Consistent marginals for the spin-1 Ising J₁–J₂ chain with a field along z

Each site n ∈ ℤ has a spin Sₙ of length 1 (ħ = 1), and

H = Σₙ [SˣₙSˣₙ₊₁ + 0.5 SˣₙSˣₙ₊₂ − 0.5 Sᶻₙ].

Bound the ground-state energy per site, e, by requiring a cluster's density matrix to look translation invariant.

Gaps and percentages come from the printed, rounded numbers, unless stated otherwise.

On S₁…S₄, sharing each term equally among its copies gives

K = (1/3) (Sˣ₁Sˣ₂ + Sˣ₂Sˣ₃ + Sˣ₃Sˣ₄) + (1/4) (Sˣ₁Sˣ₃ + Sˣ₂Sˣ₄) − (1/8) (Sᶻ₁ + Sᶻ₂ + Sᶻ₃ + Sᶻ₄),

whose translates add up to H. The sectors of K begin at −0.922 for even parity of the number of steps down from all spins up and −0.921 for odd. So e ≥ −0.922 (bounds are verified and rounded outwards). Averaged over translations, the true state has the same reduced density matrix (marginal) on S₁S₂S₃ and S₂S₃S₄, and minimizing ⟨K⟩ under that condition raises the bound to −0.764. To see what matters, each row below requires one more operator to have the same mean on all its copies in the cluster. Each was picked for its gain and simplicity, from up to 13 tried at that step. Any last rows that gained almost nothing are left out.

operator | copies' means in the previous optimal density matrix | e ≥ | part of the full gain so far | lost if only this row is dropped (from unrounded values)
SˣₙSˣₙ₊₁ | −0.86, 0.78, −0.86 | −0.784 | 87% | 91%
Sᶻₙ | 0.75, 0.61, 0.61, 0.75 | −0.7773 | 92% | 10%
SʸₙSʸₙ₊₁ | 0.13, 0.24, 0.13 | −0.767 | 98% | 7%

The multipliers of these conditions add terms that cancel between translates. Rounded, they give the certificate

K′ = 0.24 Sˣ₁Sˣ₂ + 0.52 Sˣ₂Sˣ₃ + 0.24 Sˣ₃Sˣ₄ + 0.25 Sˣ₁Sˣ₃ + 0.25 Sˣ₂Sˣ₄ − 0.06 Sᶻ₁ − 0.19 Sᶻ₂ − 0.19 Sᶻ₃ − 0.06 Sᶻ₄ − 0.06 Sʸ₁Sʸ₂ + 0.12 Sʸ₂Sʸ₃ − 0.06 Sʸ₃Sʸ₄.

The sectors of K′ begin at −0.769 for even parity and −0.757 for odd. So e ≥ −0.769. The last row's −0.767 uses the multipliers before rounding, and the full −0.764 uses all the conditions, in separate certificates.

On S₁…S₅, equal shares give −0.8438, and equal marginals on S₁…S₄ and S₂…S₅ give −0.7574.

operator | copies' means in the previous optimal density matrix | e ≥ | part of the full gain so far | lost if only this row is dropped (from unrounded values)
SˣₙSˣₙ₊₁ | −0.82, −0.03, −0.03, −0.82 | −0.7773 | 77% | 54%
Sᶻₙ | 0.77, 0.63, 0.57, 0.63, 0.77 | −0.7655 | 91% | 17%
SʸₙSʸₙ₊₁(Sᶻₙ₊₃)² | 0.101, 0.169 | −0.7626 | 94% | 0.9%
Sʸₙ(Sᶻₙ₊₁)²Sʸₙ₊₂ | 0.053, −0.015, 0.047 | −0.7608 | 96% | 2%
(Sᶻₙ)²Sʸₙ₊₂Sʸₙ₊₃ | 0.145, 0.101 | −0.7600 | 97% | 0.9%

Rounded, the multipliers of these conditions give

K″ = 0.16 Sˣ₁Sˣ₂ + 0.34 Sˣ₂Sˣ₃ + 0.34 Sˣ₃Sˣ₄ + 0.16 Sˣ₄Sˣ₅ + 0.16 Sˣ₁Sˣ₃ + 0.18 Sˣ₂Sˣ₄ + 0.16 Sˣ₃Sˣ₅ − 0.04 Sᶻ₁ − 0.12 Sᶻ₂ − 0.18 Sᶻ₃ − 0.12 Sᶻ₄ − 0.04 Sᶻ₅ − 0.04 Sʸ₁Sʸ₂(Sᶻ₄)² + 0.04 Sʸ₂Sʸ₃(Sᶻ₅)² + 0.02 Sʸ₁(Sᶻ₂)²Sʸ₃ − 0.04 Sʸ₂(Sᶻ₃)²Sʸ₄ + 0.02 Sʸ₃(Sᶻ₄)²Sʸ₅ + 0.04 (Sᶻ₁)²Sʸ₃Sʸ₄ − 0.04 (Sᶻ₂)²Sʸ₄Sʸ₅.

The sectors of K″ begin at −0.7611 for even parity and −0.759 for odd. So e ≥ −0.7611. The last row's −0.7600 uses the multipliers before rounding, and the full −0.7574 uses all the conditions, in separate certificates.

Matrix-product states of bond dimension χ give e ≤ −0.741 (χ = 2), −0.745 (χ = 4), −0.746 (χ = 8) and −0.747 (χ = 16 to 32). The best product state found has −0.7222, so the correlation energy is about 0.0248. The table's three lower bounds impose no condition, equal means for the terms of H, and equal marginals. The gap from the third to −0.747 is given relative to the correlation energy.

cluster | states | no condition | terms of H | marginals | gap | time
S₁S₂S₃ | 27 | −0.796 | −0.796 | −0.796 | 198% | 0.02 s
S₁…S₄ | 81 | −0.922 | −0.7773 | −0.764 | 69% | 0.06 s
S₁…S₅ | 243 | −0.8438 | −0.7654 | −0.7574 | 42% | 2 s

Hence −0.7574 ≤ e ≤ −0.747. The lower bound comes from the marginals on S₁…S₅, by a separate certificate that is not printed. On S₁…S₅, operators outside H close 43% of the gap left at −0.7654.

uncertified mean | optimum on 4 spins | on 5 | trial state
SˣₙSˣₙ₊₁ | −0.316 | −0.304 | −0.322
SˣₙSˣₙ₊₂ | −0.245 | −0.265 | −0.227
Sᶻₙ | 0.650 | 0.641 | 0.623
SʸₙSʸₙ₊₁ | 0.141 | 0.124 | 0.112

The optimum has entropy 0.72 bits on S₁…S₄ but 1.53 on S₁S₂S₃, a drop that no translation-invariant state can have. On S₁…S₅ the drop is 0.61 bits.

With coefficient g on O = Sᶻₙ, equal marginals within S₁…S₄ and freshly optimized trial states with χ ≤ 16 give:

g | e ≥ | e ≤ | product state | gap | ⟨O⟩ at the optimum | in the trial state
−0.25 | −0.6161 | −0.6067 | −0.5972 | 99% | 0.529 | 0.496
−0.5 | −0.764 | −0.747 | −0.7222 | 69% | 0.650 | 0.623
−0.75 | −0.941 | −0.920 | −0.875 | 47% | 0.766 | 0.771
−1 | −1.144 | −1.127 | −1.056 | 24% | 0.853 | 0.872
−1.5 | −1.5947 | −1.5862 | −1.5000 | 9.9% | 0.936 | 0.946